Blume–Emery–Griffiths model on the pyrochlore lattice, with J₁, J₂, J₃′, K₁ and D

The infinite pyrochlore lattice has sites (0,0,0), (1,1,0), (1,0,1), (0,1,1), repeated with periods (2,2,0), (2,0,2) and (0,2,2), with metric R² = x² + y² + z². Each site has a spin S = 0 or ±1, and H = Σ J SᵢSⱼ + Σ K Sᵢ²Sⱼ² + Σ D Sᵢ², counting each pair once, with couplings labelled by symmetry class.

class | R² | example | pairs per site
1 | 2 | (0,0,0) to (1,1,0) | 3
2 | 6 | (0,0,0) to (2,−1,1) | 6
3′ | 8 | (0,0,0) to (2,2,0), a site at its midpoint | 3

Bound the ground-state energy per site, E₀, for (J₁, J₂, J₃′, K₁, D) = (−4, 2, 1, −4, 1), (20, −9, −7, 19, 12), (6, −3, −2, −3, 1) and (3, −1, 1, 3, 3).

With spatial averages Q = ⟨S²⟩, C = ⟨SᵢSⱼ⟩ and X = ⟨Sᵢ²Sⱼ²⟩, the energy per site is E = 3J₁C₁ + 6J₂C₂ + 3J₃′C₃′ + 3K₁X₁ + DQ. An inequality that holds in every state of a small cluster can be averaged over all the cluster's symmetry images. That makes it a linear constraint on these moments in any configuration, periodic or not. Below, a, b, c, … are the values on a cluster's sites, in order, and brackets give the classes of their pairs. Each step adds a constraint that the last optimum violates, and minimizes E again. The steps were picked from a wider search, with the final certificate known.

For (−4, 2, 1, −4, 1), E = Q − 12C₁ + 12C₂ + 3C₃′ − 12X₁. Term by term, E ≥ −39 at the moments (Q, C₁, C₂, C₃′, X₁) = (0, 1, −1, −1, 1).
On the pair a (0,0,0), b (1,1,0) [in class 1], the integer N = a−b has ⟨N⟩ = 0 and ⟨N²⟩ = 2Q − 2C₁, so N(N−1) ≥ 0 gives L₁ = Q − C₁ ≥ 0. It was −1 at the last optimum; now linear programming gives E ≥ −38 at (1, 1, −1, −1, 1).
On the triangle a (−1,−1,0), b (0,0,0), c (1,0,1) [ab, bc in class 1; ac in 2], (2b−a−c)(2b−a−c−1) ≥ 0 gives L₂ = 3Q − 4C₁ + C₂ ≥ 0. It was −2; now E ≥ −32 at (1, 1/2, −1, −1, 1).
On the sites of L₂, a² + 2b² + c² − 2ab + 2ac − 2bc − a²b² − b²c² ≥ 0 in all 3³ states, so L₃ = 2Q − 2C₁ + C₂ − X₁ ≥ 0. It was −1; now E ≥ −26 at (1, 0, −1, −1, 1).
On (2,2,0), (1,0,1), (3,1,2) [all pairs in class 2], ab + ac + bc ≥ −1 in all 3³ states, so L₄ = 1 + 3C₂ ≥ 0. It was −2; now E ≥ −22 at (1, 1/3, −1/3, −1, 1).
On (0,0,0), (1,1,0), (2,2,0) [ab, bc in 1; ac in 3′], a² + 2b² + c² − 2ab + 2ac − 2bc − a²b² − b²c² ≥ 0 in all 3³ states, so L₅ = 2Q − 2C₁ + C₃′ − X₁ ≥ 0. It was −2/3; now E ≥ −20 at (1, 1/3, −1/3, −1/3, 1).
The certificate is E + 20 = 3L₃ + 3L₄ + 3L₅ + 11(1 − Q) + 6(1 − X₁), in which no term is negative. From above, a search of periodic cells suggests S = −1 where y ≡ 0, 3 mod 4; otherwise S = +1 (8-site cell). Per cell SᵢSⱼ sums to 8 over 24, −16 over 48 and −8 over 24 pairs, which matches the optimum, so E₀ = −20.
Relative to the ordering energy (a uniformly random configuration’s energy minus this one’s), −14/3 + 20 = 46/3, the gap went 124%, 117%, 78%, 39%, 13%, 0, and dropping one constraint reopens it to 13% (L₃), 39% (L₄) or 13% (L₅). For general couplings the multipliers are (−3J₁ − 6J₃′)/2 on L₃, (J₁ + 4J₂ + 2J₃′)/2 on L₄, 3J₃′ on L₅, −3J₁ − D on (1 − Q) and (3J₁ − 6K₁)/2 on (1 − X₁). Varying K₁ alone, the proof holds for K₁ ≤ −2.

For (20, −9, −7, 19, 12), E = 12Q + 60C₁ − 54C₂ − 21C₃′ + 57X₁. With L₁ to L₅, E ≥ −135 at (0, −1, 1, 1, 0).
On (0,0,0), (2,2,0) [in class 3′], (a−b)(a−b−1) ≥ 0 gives L₆ = Q − C₃′ ≥ 0. It was −1; now E ≥ −123 at (1, −1, 1, 1, 0).
On the sites of L₁, ab + a²b² ≥ 0 in all 3² states, so L₇ = C₁ + X₁ ≥ 0. It was −1; now E ≥ −66 at (1, −1, 1, 1, 1).
On (0,0,0), (1,1,0), (2,−1,1) [ab in 1; ac, bc in 2], (a+b−2c)(a+b−2c−1) ≥ 0 gives L₈ = 3Q + C₁ − 4C₂ ≥ 0. It was −2; now E ≥ −99/2 at (1, 0, 3/4, 1, 0).
On the sites of L₁, −a² − b² + a²b² ≥ −1 in all 3² states, so L₉ = 1 − 2Q + X₁ ≥ 0. It was −1; now E ≥ −39 at (1, −1, 1/2, 1, 1).
On (0,0,0), (2,2,0), (1,0,1) [ac in 1; bc in 2; ab in 3′], (a−2b+c)(a−2b+c−1) ≥ 0 gives L₁₀ = 3Q + C₁ − 2C₂ − 2C₃′ ≥ 0. It was −1; now E ≥ −57/2 at (1, −1, 1/2, 1/2, 1).
On the octahedron a (2,1,−1), b (1,2,−1), c (0,0,0), d (2,2,0), e (1,0,1), f (0,1,1) [ab, ad, bd, ce, cf, ef in 1; ac, ae, bc, bf, de, df in 2; af, be, cd in 3′], N = a+b−c+d−e−f has ⟨N⟩ = 0 and ⟨N²⟩ = 6Q + 12C₁ − 12C₂ − 6C₃′, so N(N−1) ≥ 0 gives L₁₁ = Q + 2C₁ − 2C₂ − C₃′ ≥ 0. It was −5/2; now E ≥ −9 at (1/2, 0, 3/8, −1/4, 0).
On the sites of L₈, 2c² + ab − 2ac − 2bc + a²b² ≥ 0 in all 3³ states, so L₁₂ = 2Q + C₁ − 4C₂ + X₁ ≥ 0. It was −1/2; now E ≥ −15/2 at (1/2, 0, 1/4, 0, 0).
On the regular tetrahedron a (0,0,0), b (1,1,0), c (1,0,1), d (0,1,1), add these lines, whose means follow the arrows:
  −(a² + b² + c² + d²) → −4Q
  a²b² + a²c² + a²d² + b²c² + b²d² + c²d² → 6X₁
Over 3⁴ states the least sum is −1, so L₁₃ = 1 − 4Q + 6X₁ ≥ 0. It was −1; now E ≥ −15/4 at (1/4, 0, 1/8, 0, 0).
The certificate is E + 15/4 = 15L₇ + 21L₁₁ + 3L₁₂ + (15/4)L₁₃ + (33/2)X₁. Take S = +1 at (0,0,0), (3,2,1), (1,3,2), (2,1,3); otherwise S = 0, with periods (4,0,0), (0,4,0), (0,0,4) (16-site cell). Per cell SᵢSⱼ sums to 0 over 48, 12 over 96 and 0 over 48 pairs, which matches the optimum, so E₀ = −15/4.
Relative to the ordering energy, 100/3 + 15/4 = 445/12, the gap went 354%, 322%, 168%, 123%, 95%, 67%, 14%, 10%, 0, and dropping one constraint reopens it to 32% (L₇), 67% (L₁₁), 2.0% (L₁₂) or 10% (L₁₃). As C₁ = L₇ − X₁, any configuration within ε of E₀ has −(2/33)ε ≤ C₁ ≤ (1/15)ε.

For (6, −3, −2, −3, 1), E = Q + 18C₁ − 18C₂ − 6C₃′ − 9X₁. With L₁ to L₁₃, E ≥ −20 at (1, −1, 0, −1, 1).
On (0,0,0), (1,1,0), (1,0,1) [all pairs in class 1], 2a² + 2b² + 2c² + 3ab + 3ac + 3bc − a²b² − a²c² − b²c² ≥ 0 in all 3³ states, so L₁₄ = 2Q + 3C₁ − X₁ ≥ 0. It was −2, but (1, −1/3, 2/3, −1, 1) still reaches −20.
On the sites of L₈, a² + b² + ab − ac − bc − a²b² ≥ 0 in all 3³ states, so L₁₅ = 2Q + C₁ − 2C₂ − X₁ ≥ 0. It was −2/3; now E ≥ −18 at (1, −1/3, 1/3, −1/3, 1).
The certificate is E + 18 = 6L₁₁ + L₁₄ + 3L₁₅ + 13(1 − Q) + 5(1 − X₁). Take S = −1 where 2x + y ≡ 0, 3 mod 4; otherwise S = +1 (8-site cell). Per cell SᵢSⱼ sums to −8 over 24, 16 over 48 and −8 over 24 pairs, which matches the optimum, so E₀ = −18.
Relative to the ordering energy, −10/3 + 18 = 44/3, the gap went 14%, 14%, 0, and dropping one constraint reopens it to 55% (L₁₁), 14% (L₁₄) or 14% (L₁₅). For general couplings the multipliers are −3J₃′ on L₁₁, J₁ + J₂ + J₃′ on L₁₄, 3J₃′ − 3J₂ on L₁₅, 2J₁ − 4J₂ + 5J₃′ − D on (1 − Q) and 2J₂ − J₁ − 4J₃′ − 3K₁ on (1 − X₁). Varying K₁ alone, the proof holds for K₁ ≤ −4/3.

For (3, −1, 1, 3, 3), E = 3Q + 9C₁ − 6C₂ + 3C₃′ + 9X₁. With L₁ to L₁₅, E ≥ −3 at (2/5, −1/5, 1/5, −1, 1/5).
On a (1,2,−1), b (0,0,0), c (1,1,0), d (2,2,0), e (1,0,1), f (3,2,1), g (2,0,2), add:
  6(f² + g²) + 4(a² + b² + d² + e²) → 28Q
  10(ad + be) + 9(df + eg) + 6(ac + bc + cd + ce) → 62C₁
  4(ab + cf + cg + de) − 4fg → 12C₂
  10(af + bg) + 4(ae + bd) → 28C₃′
  2(a²c² + a²d² + b²c² + b²e² + c²d² + c²e²) − (d²f² + e²g²) → 10X₁
Over 3⁷ states the least sum is 0, so L₁₆ = 14Q + 31C₁ + 6C₂ + 14C₃′ + 5X₁ ≥ 0. It was −62/5; now E ≥ −51/56 at (1/4, 0, 1/8, −17/56, 0).
On the sites of L₆, a² + b² + 2ab ≥ 0 in all 3² states, so L₁₇ = Q + C₃′ ≥ 0. It was −3/56; now E ≥ −39/43 at (13/43, −3/86, 13/86, −13/43, 3/86).
On a (1,1,0), b (2,2,0), c (1,0,1), d (0,1,1), e (3,2,1), f (2,3,1), g (2,0,2), k (3,1,2), l (2,1,3), add:
  4(a² + b² + c² + d² + e² + f² + g² + k² + l²) → 36Q
  7(ad + bf + cd + ef + gl + kl) + 4(ac + be + gk) − 8(ab + cg + ek) → 30C₁
  −4(ae + ag + bc + bk + ck + eg) − 7(af + bd + cl + dg + el + fk) → −66C₂
  4(ak + bg + ce) − 4(df + dl + fl) → 0, in a further class 3, with R² = 8
Over 3⁹ states the least sum is 0, so L₁₈ = 6Q + 5C₁ − 11C₂ ≥ 0. It was −1/43; now E ≥ −117/131 at (79/262, −9/262, 39/262, −79/262, 9/262).
On a (4,0,0), b (1,1,0), c (1,0,1), d (3,2,1), e (3,1,2) [bc, de in 1; ad, ae, bd, ce in 2; be, cd in 3; ab, ac in a further class 4, with R² = 10], N = 2d+2e−2a−b−c has ⟨N⟩ = 0 and ⟨N²⟩ = 14Q + 10C₁ − 24C₂ − 8C₃ + 8C₄, so N(N−1) ≥ 0 gives 7Q + 5C₁ − 12C₂ − 4C₃ + 4C₄ ≥ 0. On a (2,1,−1), b (0,0,0), c (2,2,0), d (2,−1,1), e (0,1,1), f (2,0,2) [ac, be, df in 1; ab, bd, ce, ef in 2; ad, cf in 3; ae, bc, bf, de in 3′; af, cd in 4], N = 2b+c+f−a−d−2e has ⟨N⟩ = 0 and ⟨N²⟩ = 12Q − 12C₁ − 16C₂ + 16C₃′ + 4C₃ − 4C₄, so N(N−1) ≥ 0 gives 3Q − 3C₁ − 4C₂ + 4C₃′ + C₃ − C₄ ≥ 0. Adding these two with weights 1 and 4 cancels C₃ and C₄ and leaves L₁₉ = 19Q − 7C₁ − 28C₂ + 16C₃′ ≥ 0. It was −396/131; now E ≥ −171/293 at (1349/2930, −411/2930, 549/2930, −821/2930, 411/2930).
The certificate is E + 171/293 = (2937/586)L₇ + (171/293)L₁₃ + (57/586)L₁₆ + (99/293)L₁₈ + (30/293)L₁₉. Take S = −1 at (0,0,0), (5,1,0), (3,3,0), (0,3,3); S = +1 at (1,1,0), (2,3,1), (3,1,2), (0,2,2); otherwise S = 0, with periods (4,2,−2), (4,−2,2), (2,4,2) (24-site cell). Per cell SᵢSⱼ sums to −6 over 72, 16 over 144 and −12 over 72 pairs, and the moments are (1/3, −1/12, 1/9, −1/6, 1/12), so −171/293 ≤ E₀ ≤ −1/6. The gap, (171/293)·(1/6) + (57/586)·(5/6) + (99/293)·(13/36) + (30/293)·(41/36) = 733/1758, comes from L₁₃ = 1/6, L₁₆ = 5/6, L₁₈ = 13/36 and L₁₉ = 41/36. The search did not close it.
Relative to the ordering energy, 6 + 1/6 = 37/6, the gap went 46%, 12%, 12%, 12%, 6.8%, and dropping one constraint widens it to 12% (L₇), 9.4% (L₁₃), 13% (L₁₆), 8.3% (L₁₈) or 12% (L₁₉). The simpler choice of S = 0 everywhere has moments (0, 0, 0, 0, 0), so the certificate's nonzero term is L₁₃ = 1, and it lies (171/293)·1 = 171/293 above the lower bound.

The searches whose results were kept took 0.9 s.